Random isotopes in a harmonic square lattice: the zero-point energy

Atoms of mass 1 (A) and 3 (B) on an infinite square lattice with A and B atoms in a chessboard pattern move in two dimensions. A spring along the unit vector d costs ½K(d·(x_i − x_j))², with K = 4 to first neighbours (2 springs per atom) and K = 1 to second neighbours (2 springs per atom). Independently, with probability 3/4, each A atom has its mass multiplied by 3.
Bound the quantum ground-state energy per atom, e, with ħ = 1.

Bounds and ranges, including those in percent, are rounded outwards (lower ends down, upper ends up). Gaps and other percentages come from the printed bounds.

Let ξ = 1 or 1/3 be the factor on an A atom's inverse mass, so that ξ_k = ⟨ξᵏ⟩ = 1/2, 1/3, 5/18, 7/27. With D the force-constant matrix in mass-weighted coordinates, e = ½ tr √D per atom. This is 2.363122 to 2.363481 if every ξ = 1, and 1.722505 to 1.722715 if every ξ = 1/3. It is jointly concave in the ξ's and, as a trace norm, jointly convex in their square roots. By Jensen's inequality, the uniform crystal with ξ = 1/2 gives e ≤ 1.91749, and that with ξ = 0.4665 ≤ ⟨√ξ⟩² gives e ≥ 1.88091. With Φ the force constants, D has the spectrum of D′ = √Φ M⁻¹ √Φ, which is linear in the ξ's. Raising one ξ lowers D′^(−1/2), and with it the slope of e in any other, so e is also concave in the probability. Two pure domains thus give e ≥ 1/4 × 2.363122 + 3/4 × 1.722505 ≥ 1.88265.

At most μ₀ = 2 modes per atom can have ω > 0. The moments μ_k = tr Dᵏ per atom are sums over closed walks on the atoms. Staying has the matrix weight Σ K ddᵀ/m, and stepping along a spring −K ddᵀ/m. Using one A atom j times brings a factor ξ_j:
μ₁ = 10/3 + 10ξ₁ = 25/3
μ₂ = 34/3 + (64/3)ξ₁ + 100ξ₂ + 2ξ₁² = 335/6
μ₃ = 1060/27 + (320/3)ξ₁ + 320ξ₂ + 1000ξ₃ + 60ξ₁ξ₂ = 13150/27
μ₄ = 11206/81 + (4352/9)ξ₁ + (14848/9)ξ₂ + (1216/9)ξ₁² + (12800/3)ξ₃ + (256/3)ξ₁ξ₂ + 10000ξ₄ + 800ξ₁ξ₃ + 402ξ₂² + 4ξ₁²ξ₂ = 397867/81

Now 2e sums ω over the modes, and μ_k sums ω²ᵏ. By Hölder's inequality, e ≤ ½√(μ₀μ₁) ≤ 2.0413 and e ≥ ½√(μ₁³/μ₂) ≥ 1.6097. Polynomials that are nonnegative for ω ≥ 0 and have no odd power beyond ω, summed over the modes, do better:
(ω − 1.5)²(ω − 3)²(ω² + 9ω + 24.75) = ω⁶ − 27ω⁴ + 379.6875ω² − 820.125ω + 501.1875 ≥ 0, so 1640.25e ≤ 501.1875μ₀ + 379.6875μ₁ − 27μ₂ + μ₃, or e ≤ 1.9180.
ω(ω − 2)²(ω − 3)²(31ω³ + 310ω² + 1111ω + 1500) = 31ω⁸ − 842ω⁶ + 8623ω⁴ − 50004ω² + 54000ω ≥ 0, so 108000e ≥ 50004μ₁ − 8623μ₂ + 842μ₃ − 31μ₄, or e ≥ 1.7876.

Such polynomials with n double roots need the moments up to μ_2n, and the best roots are Gauss nodes. The moments are exact, from an expansion in the fluctuations of ξ with the listed number of terms.
n | μ_2n/μ_(2n−1) | terms | e ≥ | e ≤ | gap/upper bound | seconds from n − 1 to n
2 | 10.1 | 1026 | 1.806 | 1.918 | 5.8% | 0.004
3 | 11.3 | 5210 | 1.854 | 1.893 | 2.1% | 0.01
4 | 11.7 | 23680 | 1.8674 | 1.8886 | 1.1% | 0.06
5 | 11.8 | 100156 | 1.8748 | 1.8859 | 0.59% | 0.3
6 | 11.9 | 418192 | 1.8773 | 1.8849 | 0.40% | 2
7 | 12.0 | 1694512 | 1.87946 | 1.88420 | 0.25% | 9
The moments haven't caught up with the lower bound from uniform crystals, and 1.88265 ≤ e ≤ 1.88420.

The random mixture lies at most 0.082% above two pure domains. At other probabilities, with n = 6 or the domains for the lower bound:
probability | μ₁ | μ₂ | e ≥ | e ≤ | excess over domains
0.1 | 38/3 | 27922/225 | 2.29906 (domains) | 2.30094 | at most 0.082%
0.25 | 35/3 | 1949/18 | 2.20296 (domains) | 2.20506 | at most 0.095%
0.5 | 10 | 82 | 2.04281 (domains) | 2.04512 | at most 0.12%
0.9 | 22/3 | 3014/75 | 1.78656 (domains) | 1.78843 | at most 0.11%